Charge transfer with five strictly correlated electrons on 7 sites of a square lattice

A finite lattice model has five electrons, at most two per site. The sites are A (0,0), B (0,1), C (2,0), D (2,1), E (3,1), F (2,2), G (3,2):

  A   C
  B   D E
      F G

The Coulomb pair energy 100/r is rounded to w = 100, 71, 50, 45, 35, 33, 32, 28 at squared distances r² = 1, 2, 4, 5, 8, 9, 10, 13. A pair on one site has w = 150. For 0 ≤ x ≤ 1 the mean occupations are ρ = A x, B 0.1 + x, C 1.1 − x, D 1.8 − x, E 0.7, F 1.1 − x, G 0.2 + x. A plan is a mixture of configurations (lists of occupied sites) with these means, and V(x) is the least mean repulsion of any plan.

The pair energies are
    A   B   C   D   E   F   G
A 150 100  50  45  32  35  28
B     150  45  50  33  45  32
C         150 100  71  50  45
D             150 100 100  71
E                 150  71 100
F                     150 100
G                         150

Lower bounds. For a potential u on the sites, let c be the least of repulsion minus summed u over the 266 configurations. Averaging over a plan gives V(x) ≥ c + Σ u_i ρ_i(x), a line of slope u_A + u_B + u_G − u_C − u_D − u_F. Each u below is optimal at the stated x, and a configuration that attains c is in brackets.
1. At x = 0, u = (0, 11, 204, 288, 167, 209, 112) has c = 775 − 989 = −214 (ACDDF) and Σuρ = 1113.1 − 578x, so V ≥ 899.1 − 578x.
2. At x = 1, u = (54, 113, 0, 64, 46, 49, 62) has c = 658 − 406 = 252 (ABBDG) and Σuρ = 225 + 116x, so V ≥ 477 + 116x.
3. Lines 1 and 2 cross at x ≈ 0.61, where u = (0, 14, 56, 165, 114, 105, 87) has c = 642 − 431 = 211 (ABDDG) and Σuρ = 572.7 − 225x, so V ≥ 783.7 − 225x.
4. Lines 1 and 3 cross at x ≈ 0.33, where u = (0, 11, 142, 263, 181, 184, 151) has c = 654 − 770 = −116 (ACDEF) and Σuρ = 990 − 427x, so V ≥ 874 − 427x.
5. Lines 2 and 3 cross at x ≈ 0.90, where u = (0, 14, 32, 108, 62, 77, 78) has c = 530 − 201 = 329 (ABCFG) and Σuρ = 374.7 − 125x, so V ≥ 703.7 − 125x.
6. Lines 1 and 4 cross at x ≈ 0.17, where u = (0, 11, 164, 288, 203, 184, 148) has c = 654 − 839 = −185 (ACDEF) and Σuρ = 1074 − 477x, so V ≥ 889 − 477x.
7. Lines 3 and 4 cross at x ≈ 0.45, where u = (0, 14, 142, 263, 184, 187, 157) has c = 624 − 749 = −125 (ACDFG) and Σuρ = 996.9 − 421x, so V ≥ 871.9 − 421x.
8. Lines 2 and 5 cross at x ≈ 0.94, where u = (0, 59, 32, 108, 62, 77, 78) has c = 530 − 246 = 284 (ABCFG) and Σuρ = 379.2 − 80x, so V ≥ 663.2 − 80x.

Upper bounds. At both ends, and wherever the highest line changes, a plan attains it:
x = 0: 0.6 CDDEF + 0.2 CDDFG + 0.1 BCDEF + 0.1 CCDFF costs 0.6·942 + 0.2·887 + 0.1·665 + 0.1·900 = 899.1.
Lines 1 and 6, x = 10.1/101 = 0.1: 0.4 CDDEF + 0.3 CDDFG + 0.2 BCDEF + 0.1 ACDEF costs 0.4·942 + 0.3·887 + 0.2·665 + 0.1·654 = 841.3.
Lines 6 and 4, x = 15/50 = 0.3: 0.4 BCDEF + 0.3 CDDFG + 0.2 ADDEG + 0.1 ACDEF costs 0.4·665 + 0.3·887 + 0.2·742 + 0.1·654 = 745.9.
Lines 4 and 7, x = 2.1/6 = 0.35: 0.45 BCDEF + 0.25 ADDEG + 0.2 CDDFG + 0.1 ACDFG costs 0.45·665 + 0.25·742 + 0.2·887 + 0.1·624 = 724.55.
Lines 7 and 3, x = 88.2/196 = 0.45: 0.35 ADDEG + 0.35 BCDEF + 0.2 BCDFG + 0.1 ACDFG costs 0.35·742 + 0.35·665 + 0.2·638 + 0.1·624 = 682.45.
Lines 3 and 5, x = 80/100 = 0.8: 0.7 ABDEG + 0.2 BCDFG + 0.1 ACDFG costs 0.7·591 + 0.2·638 + 0.1·624 = 603.7.
Lines 5 and 8, x = 40.5/45 = 0.9: 0.7 ABDEG + 0.1 ABCFG + 0.1 ABDGG + 0.1 BCDFG costs 0.7·591 + 0.1·530 + 0.1·607 + 0.1·638 = 591.2.
Lines 8 and 2, x = 186.2/196 = 0.95: 0.7 ABDEG + 0.15 ABDGG + 0.1 ABCFG + 0.05 BBCFG costs 0.7·591 + 0.15·607 + 0.1·530 + 0.05·589 = 587.2.
x = 1: 0.6 ABDEG + 0.2 ABDGG + 0.1 ABBEG + 0.1 ABCFG costs 0.6·591 + 0.2·607 + 0.1·640 + 0.1·530 = 593.
Mixing neighbouring plans attains it in between, so V is exact throughout. Its greatest sag below its end-to-end chord is 78.91, and relative to that the largest gap was 126% with 2 lines, 31% with 3, 13% with 4, 8.5% with 5 and 2.3% with 6 or 7.

At a kink two potentials are optimal, so their difference stops a combination of counts n from fluctuating:
x | slope | in every optimal plan
0.1 | −578 → −477 | 36n(EG) − 25n(F) − 40n(C) = −29, and also n(C) = 1
0.3 | −477 → −427 | 3n(G) − 22n(CE) − 25n(D) = −69, and also n(CDE) = 3
0.35 | −427 → −421 | 2n(G) + n(BEF) = 3
0.45 | −421 → −225 | 35n(AB) − 6n(F) − 8n(C) − 14n(D) = 7, and also n(AB) = 1
0.8 | −225 → −125 | 57n(D) + 52n(E) + 28n(F) + 24n(C) + 9n(G) = 118, and also n(D) = 1
0.9 | −125 → −80 | n(B) = 1
0.95 | −80 → 116 | 35n(AB) − 6n(F) − 8n(C) − 14n(D) = 56, and also n(AB) = 2
For any bias b between −421 and −225, V(x) − bx is least at x = 0.45.